Lower bounds from smaller clusters, for a biexciton with hole masses 10 and 1 and electron masses 2 and 1 in a plane

Four point charges move in a continuous plane, with H = Σ pᵢ²/2mᵢ + Σᵢ<ⱼ qᵢqⱼ/rᵢⱼ and ħ = 1. Particles 1 to 4 have charges +1, −1, +1, −1 and masses 10, 2, 1, 1. E is the bottom of the spectrum, at zero total momentum. Labels such as 12 name groups of particles. Bound E by splitting H.

Bounds are rounded outwards (lower ones down, upper ones up). Gaps, and percentages of them, come from the printed numbers.

If H is split into pieces, E is at least the sum of their ground energies. An attraction −g/r with kinetic energy νk²/2, where the momentum k is conjugate to the separation, has the ground energy −2g²/ν. An isolated pair has ν = 1/mᵢ + 1/mⱼ:
attracting pairs | g | ν | energy alone
12 | 1 | 0.6 | −10/3
14 | 1 | 1.1 | −20/11
23 | 1 | 1.5 | −4/3
34 | 1 | 2 | −1

Drop the repulsions (13, 24) and divide each particle's kinetic energy equally among its attractions. Rounded down, the pairs get ν₁₂ = 0.3; ν₁₄ = 0.55; ν₂₃ = 0.75; ν₃₄ = 1, so E ≥ −2[1/0.3 + 1/0.55 + 1/0.75 + 1/1] ≥ −14.970. Better, particle 1 gives all to 12; 2 gives all to 12; 3 gives 0.67 to 23 and 0.33 to 34; 4 gives 0.67 to 14 and 0.33 to 34. Then ν₁₂ = 0.6; ν₁₄ = ν₂₃ = 0.67; ν₃₄ = 0.66, and E ≥ −2[1/0.6 + 2 × 1/0.67 + 1/0.66] ≥ −12.334.

At zero total momentum p₁ can be eliminated, and any combination Σcₙpₙ with cⱼ − cᵢ = 1 (and c₁ = 0) is conjugate to the separation of i and j. A semidefinite program picks
k₁₂ = p₂ + 0.38p₃ + 0.17p₄, ν₁₂ = 0.55
k₁₄ = 0.07p₂ + 0.26p₃ + p₄, ν₁₄ = 0.846
k₂₃ = −0.2p₂ + 0.8p₃ + 0.15p₄, ν₂₃ = 0.966
k₃₄ = −0.05p₂ − 0.56p₃ + 0.44p₄, ν₃₄ = 1.096
To three decimals, Σνk² is 0.596p₂² + 1.099p₃² + 1.096p₄² + 0.201p₂·p₃ + 0.199p₂·p₄ + 0.203p₃·p₄, and twice the kinetic energy is 0.6p₂² + 1.1p₃² + 1.1p₄² + 0.2p₂·p₃ + 0.2p₂·p₄ + 0.2p₃·p₄. Unrounded, the latter minus the former is positive semidefinite. So E ≥ −2[1/0.55 + 1/0.846 + 1/0.966 + 1/1.096] ≥ −9.896.

A triple can also keep part of a repulsion. Each takes a positive part of the kinetic form, which fixes its three ν (rounded here, with their shares of the isolated values; the rest of each is spent in triples that lack that pair). Its energy is at least inf (hφ)/φ for its Hamiltonian h and any φ > 0 (Barta). Here log φ is a polynomial of 255 terms in compactified distances, and Bernstein expansions verify the infimum. With optimized shares:
124: potential −0.56/r₁₂ − 0.81/r₁₄ + 0.82/r₂₄, with ν₁₂ = 0.3231 (54%), ν₁₄ = 0.6550 (60%), ν₂₄ = 0.5728 (38%). Its pair 14 alone would have −2.003, and the triple is above −2.0400.
123: potential −0.44/r₁₂ − 0.84/r₂₃ + 0.76/r₁₃, with ν₁₂ = 0.2735 (46%), ν₂₃ = 0.8887 (59%), ν₁₃ = 0.3186 (29%). Its pair 23 alone would have −1.588, and the triple is above −1.6135.
234: potential −0.16/r₂₃ − 0.41/r₃₄ + 0.18/r₂₄, with ν₂₃ = 0.3167 (21%), ν₃₄ = 0.7000 (35%), ν₂₄ = 0.0996 (6.6%). Its pair 34 alone would have −0.4803, and the triple is above −0.5089.
134: potential −0.19/r₁₄ − 0.59/r₃₄ + 0.24/r₁₃, with ν₁₄ = 0.3217 (29%), ν₃₄ = 0.9858 (49%), ν₁₃ = 0.2106 (19%). Its pair 34 alone would have −0.7062, and the triple is above −0.7241.
So E ≥ −2.0400 − 1.6135 − 0.5089 − 0.7241 ≥ −4.887.

From above, 200 correlated Gaussians give E ≤ −4.388, in ball arithmetic. Relative to that energy:
pieces | E ≥ | gap | seconds
pairs, equal shares | −14.970 | 241% | –
pairs, tuned shares | −12.334 | 181% | –
pairs, mixed momenta | −9.896 | 126% | 0.03
triples | −4.887 | 11% | 180
Thus −4.887 ≤ E ≤ −4.388, from the row for triples. Triples close 91% of the gap that pairs leave.

The rest is uncertified. The triples' own trial energies add up to −4.803, so up to about 17% of their gap comes from bounding them, and the rest from the splitting. With the repulsions dropped, the best triples would give about −9.48. In the Gaussian state the repulsion is 1.05 (13) and 1.11 (24), or 39% of the pairs' gap of 5.508. Each triple's mean in that state exceeds its bound. The last column is the loss, relative to |E|, of the best splitting without that triple and its copies.
triple | mean | excess, over all copies | loss without it
124 | −1.8788 | 0.1612 | 22%
123 | −1.4504 | 0.1631 | 21%
234 | −0.4241 | 0.0848 | 4.5%
134 | −0.6350 | 0.0891 | 4.2%

The relaxations' optimal ⟨1/r⟩, beside the Gaussian state's:
pairs | coupling | pairs' optimum | triples' optimum | Gaussians
12 | −1 | 7.27 | 5.5 | 6.34
13 | +1 | dropped | 1.3 | 1.05
14 | −1 | 4.73 | 2.3 | 1.41
23 | −1 | 4.14 | 2.0 | 1.22
24 | +1 | dropped | 1.2 | 1.11
34 | −1 | 3.65 | 2.2 | 1.97